Error bounds on the dipole moment μ_z of carbonyl fluoride

Carbonyl fluoride, F₂CO, is planar (yz), with C–O in that order along the twofold axis z. It has C–F = 1.32 Å, C–O = 1.17 Å and ∠FCO = 126°. Ĥ is the Coulomb Hamiltonian of 10 electrons (22 more are frozen) in 9 orbitals: 1a₂² 8a₁² 4b₂² 2b₁² 5b₂² of Hartree–Fock (RHF) in cc-pVDZ, and the span of their 4 most occupied MP2 natural virtuals. Its rounded integrals define a finite-basis problem, not the continuum one. Energies are in mEh, with totals counted from E(RHF) = −311.633 Eh. The Fock levels are 1a₂ −718 (100% on F), 8a₁ −700 (55% on O), 4b₂ −695 (99% on F), 2b₁ −573 (65% on O), 5b₂ −553 (82% on O), 3b₁ 354 (59% on C), 6b₂ 804, 9a₁ 830 and 10a₁ 1076. Percentages are uncertified weights of orbitals on sets of like atoms and, below, of vectors in excitations i → a of the RHF determinant (only the largest are listed).

ψ is the lowest of 1374 ¹A₁ states (in C₂v), and A is the dipole moment μ_z, Σqz over all charges q, about the centre of nuclear charge (in D). Operators are projected on these states. Enclose ⟨A⟩ in ψ from the means E, a and standard deviations σ, Δ of Ĥ, A in trial states φ: the normalized Møller–Plesset wavefunctions through a given order. A sharp floor under the second level may be used. Bounds are rounded outwards. Widths are taken from the printed bounds; other table entries, intermediate steps and diagnostics use unrounded values.

As an exception, ratios quoted in the text come from the printed numbers. Bounds on sin θ and the margin after ± are rounded up, and the worst-case cos θ down.

The one-electron matrix of A has the rounded eigenvalues −5.87, −5.74, −4.9, −2.37, −1.95, −0.69, 2.86, 2.92, 2.96, and the frozen electrons add 9.75. Filling the unrounded ones from either end with 5 pairs gives A₋ = −32 ≤ A ≤ A₊ = 22. Shell by shell, RHF gives 9.748 (frozen electrons) + 2×2.955 (1a₂) − 2×2.704 (8a₁) + 2×2.792 (4b₂) − 2×3.787 (2b₁) − 2×4.655 (5b₂) ≈ −1.05. The determinant's Δ² = 2×2.46² (2b₁ → 3b₁) + 2×1.65² (5b₂ → 6b₂) + 2×1.06² (8a₁ → 10a₁) + 2×0.728² (8a₁ → 9a₁) ≈ 4.6², and its σ² = 448² is 24% 2b₁ 5b₂ → 3b₁ 6b₂, 13% 8a₁ 2b₁ → 3b₁ 10a₁ and 12% 2b₁² → 3b₁². The second ¹A₁ level (85% 2b₁ → 3b₁), rounded down, is β = 535. A verified Cholesky factorization of Ĥ − β plus a rank-one term proves that only ψ lies below it (this step needs the whole matrix, and is not timed below).

Write ψ = φ cos θ + χ sin θ, with χ ⊥ φ. Any admixture of levels above β adds to the spread of φ's energy, so (Temple, Eckart) tan θ ≤ σ/(β − E), which for order 1 is 125.8/(535 + 79.3): at worst, sin θ = 0.2007 and cos θ = 0.9796. If B ⪰ 0 has mean b in φ, Cauchy–Schwarz gives ⟨B⟩ ≥ ⟨ψ|B|φ⟩²/b ≥ (b cos θ − Δ sin θ)²/b for a positive bracket (Weinhold). Here a = −1.02 and Δ = 3.739. For B = A + 32 the bracket is 30.98×0.9796 − 3.739×0.2007 = 29.60, so ⟨A⟩ ≥ −32 + 29.60²/30.98 ≈ −3.8. For B = 22 − A the bracket is 23.02×0.9796 − 3.739×0.2007 = 21.80, so ⟨A⟩ ≤ 22 − 21.80²/23.02 ≈ 1.4. Without Δ, the bound a ± (A₊ − A₋) sin θ = −1.02 ± 10.9 is 4.2 times as wide.

The same steps for each trial state, with the milliseconds taken to find it, give:
φ | dimension | ms | E | σ | a | Δ | sin θ ≤ | lower | upper
RHF | 1 | <0.1 | 0.0 | 448 | −1.05 | 4.56 | 0.643 | −18.1 | 12.6
order 1 | 67 | 2 | −79.3 | 126 | −1.02 | 3.74 | 0.201 | −3.8 | 1.4
order 2 | 720 | 4 | −83.6 | 27.5 | −0.99 | 3.69 | 0.0444 | −1.38 | −0.61
order 3 | 1328 | 5 | −83.8 | 8.58 | −0.99 | 3.68 | 0.0139 | −1.11 | −0.88
order 4 | 1374 | 7 | −83.9 | 2.97 | −0.993 | 3.67 | 0.00480 | −1.029 | −0.956
order 6 | 1374 | 11 | −83.9 | 0.393 | −0.9911 | 3.67 | 0.000635 | −0.9959 | −0.9864
order 8 | 1374 | 14 | −83.9 | 0.0566 | −0.9908 | 3.67 | 9.15×10⁻⁵ | −0.9916 | −0.9901

The RHF value, −1.04889, is first excluded by order 4, and order 8 proves that correlation in this space raises ⟨A⟩ by 0.0572 to 0.0588 D. ⟨A⟩ is negative, as order 2 is the first to prove. The width at order 8 is 2.6% of 0.0581, the distance from RHF's −1.0489 to the uncertified true −0.9908.

Diagonalization (uncertified) gives E₀ = −83.87 and ⟨A⟩ = −0.99078, and locates the slack. For some of the trial states, the table compares the bound on sin θ that an exact E₀ would allow with the true value, and then shows what the error χ is made of and how much it changes ⟨A⟩:
φ | E − E₀ | Eckart's √((E − E₀)/(β − E₀)) | true sin θ | χ | unsigned cosine of χ and (A − a)φ | linear term, sin 2θ ⟨χ, Aφ⟩ | ⟨A⟩ − a
order 1 | 4.6 | 0.086 | 0.043 | 43% doubles | 0.094 | 0.030 | 0.032
order 2 | 0.29 | 0.022 | 0.013 | 61% doubles | 0.013 | −0.0012 | −0.00097
order 3 | 0.032 | 0.0073 | 0.0045 | 70% doubles | 0.10 | 0.0033 | 0.0033
order 4 | 0.0042 | 0.0027 | 0.0017 | 73% doubles | 0.14 | 0.0017 | 0.0017
order 6 | 8.4×10⁻⁵ | 0.00037 | 0.00025 | 75% doubles | 0.20 | 0.00035 | 0.00035

At order 2, the bound on sin θ is 3.4 times the truth: it allows for an error only 619 above E₀, while the root-mean-square excitation is 2170. For order 2, (A − a)φ is 93% singles and χ mainly doubles, and taking the two as parallel overstates the linear term 77-fold.

With order 8's sin θ ≤ 9.15×10⁻⁵, other observables are bounded too:
observable | range | RHF | a | Δ | lower | upper
spatial extent, Σr² over the 10 active electrons, about the centre of nuclear charge (in a₀²) | [58.3, 75.5] | 73.6714 | 73.56295 | 1.99 | 73.56258 | 73.56332
kinetic energy, ½Σp² over the 10 active electrons (in Eh) | [26.5, 44.8] | 29.04 | 29.10287 | 2.17 | 29.10247 | 29.10327

Varying C–F, with new orbitals, order 8 gives:
C–F | β − E | σ | sin θ ≤ | range | a | Δ | lower | upper
1.10 Å | 701 | 0.0444 | 6.34×10⁻⁵ | [−34.6, 22.2] | −2.65132 | 3.29 | −2.65174 | −2.65090
1.32 Å | 619 | 0.0566 | 9.15×10⁻⁵ | [−32, 22] | −0.9908 | 3.67 | −0.9916 | −0.9901
1.50 Å | 576 | 0.123 | 0.000214 | [−25.6, 21.2] | 0.0959 | 3.87 | 0.0942 | 0.0976
1.80 Å | 253 | 2.45 | 0.00970 | [−18.8, 14.2] | 1.28 | 3.70 | 1.21 | 1.36
2.10 Å | 129 | 5.56 | 0.0431 | [−11, 9.4] | 1.45 | 2.68 | 1.19 | 1.70

So ⟨A⟩ rises at each step up to 1.80 Å, and it has opposite signs at 1.32 Å and 1.50 Å.